Lehmann's and Ritz's bounds from two functions for a quadratic-plus-quartic potential in two dimensions

(a) A particle in two dimensions has H = −∇² + V with V = 2r⁴ + r² (ħ²/2m = 1). E₀ < E₁ < … are its levels among radial states. Enclose E₀ and E₁ with 2 × 2 matrices.
(b) E₀ < E₁ < … are its levels with angular momentum ℓ = 1. The rest is as in (a).

Bounds, including those on roots, are rounded outwards (lower ones down, upper ones up). Percentage gaps come from the rounded numbers as printed.

(a) Here ∇²ψ = ψ″ + ψ′/r, with weight r.

The harmonic potential V₀ = 9r² has levels eₙ = 3(4n + 2). Since
  V − V₀ + 8 = 2r⁴ − 8r² + 8 = 2(r² − 2)² ≥ 0
min–max gives E₂ ≥ 30 − 8 = 22.

Put K = H − 22, and take χ₁ = φ = e^(−3r²/2) and χ₂ = r²φ. Then Kχ₁ = (2r⁴ − 8r² − 16)φ and Kχ₂ = (2r⁶ − 8r⁴ − 4r² − 4)φ. Averaging over the normalized φ², ⟨rⁿ⁺²⟩/⟨rⁿ⟩ = (n + 2)/6, so ⟨r²⟩ = 1/3, ⟨r⁴⟩ = 2/9, ⟨r⁶⟩ = 2/9, ⟨r⁸⟩ = 8/27, ⟨r¹⁰⟩ = 40/81 and ⟨r¹²⟩ = 80/81. Then
  A₁₁ = (χ₁, Kχ₁) = ⟨2r⁴ − 8r² − 16⟩ = 4/9 − 8/3 − 16 = −164/9
  A₁₂ = (χ₁, Kχ₂) = ⟨2r⁶ − 8r⁴ − 4r² − 4⟩ = 4/9 − 16/9 − 4/3 − 4 = −20/3
  A₂₂ = (χ₂, Kχ₂) = ⟨2r⁸ − 8r⁶ − 4r⁴ − 4r²⟩ = 16/27 − 16/9 − 8/9 − 4/3 = −92/27
  B₁₁ = (Kχ₁, Kχ₁) = ⟨4r⁸ − 32r⁶ + 256r² + 256⟩ = 32/27 − 64/9 + 256/3 + 256 = 9056/27
  B₁₂ = (Kχ₁, Kχ₂) = ⟨4r¹⁰ − 32r⁸ + 24r⁶ + 152r⁴ + 96r² + 64⟩ = 160/81 − 256/27 + 16/3 + 304/9 + 32 + 64 = 10336/81
  B₂₂ = (Kχ₂, Kχ₂) = ⟨4r¹² − 32r¹⁰ + 48r⁸ + 48r⁶ + 80r⁴ + 32r² + 16⟩ = 320/81 − 1280/81 + 128/9 + 32/3 + 160/9 + 32/3 + 16 = 1552/27
and the overlaps are S = [[1, 1/3], [1/3, 2/9]]. A is negative definite, with determinant 4288/243.

Write E = 22 − s. Ritz's det(A + sS) = 0 is 27s² − 732s + 4288 = 0, with roots of at least 18.5493 and 8.5617. Lehmann's det(B + sA) = 0 is 1809s² − 50121s + 307208 = 0, with roots of at most 18.5533 and 9.1533. The latter is Ritz's method for 1/K on the vectors Kχ, and gives lower bounds on E₀ and E₁, since K has no third negative level.

So 3.4467 ≤ E₀ ≤ 3.4507 and 12.8467 ≤ E₁ ≤ 13.4383, gaps of 0.041% and 6.1% of the numerical spacing. The uncertified numerical values are 3.44837 and 13.09314.

(b) Writing ψ = re^(iθ)f(r) makes f a radial function in 4 dimensions, with ∇²f = f″ + 3f′/r and weight r³.

The harmonic potential V₀ = 9r² has levels eₙ = 3(4n + 4). Since
  V − V₀ + 8 = 2r⁴ − 8r² + 8 = 2(r² − 2)² ≥ 0
min–max gives E₂ ≥ 36 − 8 = 28.

Put K = H − 28, and take χ₁ = φ = e^(−3r²/2) and χ₂ = r²φ. Then Kχ₁ = (2r⁴ − 8r² − 16)φ and Kχ₂ = (2r⁶ − 8r⁴ − 4r² − 8)φ. Averaging over the normalized φ², ⟨rⁿ⁺²⟩/⟨rⁿ⟩ = (n + 4)/6, so ⟨r²⟩ = 2/3, ⟨r⁴⟩ = 2/3, ⟨r⁶⟩ = 8/9, ⟨r⁸⟩ = 40/27, ⟨r¹⁰⟩ = 80/27 and ⟨r¹²⟩ = 560/81. Then
  A₁₁ = (χ₁, Kχ₁) = ⟨2r⁴ − 8r² − 16⟩ = 4/3 − 16/3 − 16 = −20
  A₁₂ = (χ₁, Kχ₂) = ⟨2r⁶ − 8r⁴ − 4r² − 8⟩ = 16/9 − 16/3 − 8/3 − 8 = −128/9
  A₂₂ = (χ₂, Kχ₂) = ⟨2r⁸ − 8r⁶ − 4r⁴ − 8r²⟩ = 80/27 − 64/9 − 8/3 − 16/3 = −328/27
  B₁₁ = (Kχ₁, Kχ₁) = ⟨4r⁸ − 32r⁶ + 256r² + 256⟩ = 160/27 − 256/9 + 512/3 + 256 = 10912/27
  B₁₂ = (Kχ₁, Kχ₂) = ⟨4r¹⁰ − 32r⁸ + 24r⁶ + 144r⁴ + 128r² + 128⟩ = 320/27 − 1280/27 + 64/3 + 96 + 256/3 + 128 = 2656/9
  B₂₂ = (Kχ₂, Kχ₂) = ⟨4r¹² − 32r¹⁰ + 48r⁸ + 32r⁶ + 144r⁴ + 64r² + 64⟩ = 2240/81 − 2560/27 + 640/9 + 256/9 + 96 + 128/3 + 64 = 19040/81
and the overlaps are S = [[1, 2/3], [2/3, 2/3]]. A is negative definite, with determinant 3296/81.

Write E = 28 − s. Ritz's det(A + sS) = 0 is 9s² − 264s + 1648 = 0, with roots of at least 20.3235 and 9.0098. Lehmann's det(B + sA) = 0 is 2781s² − 83148s + 540544 = 0, with roots of at most 20.3448 and 9.5539.

So 7.6552 ≤ E₀ ≤ 7.6765 and 18.4461 ≤ E₁ ≤ 18.9902, gaps of 0.19% and 4.9% of the numerical spacing. The uncertified numerical values are 7.66065 and 18.74160.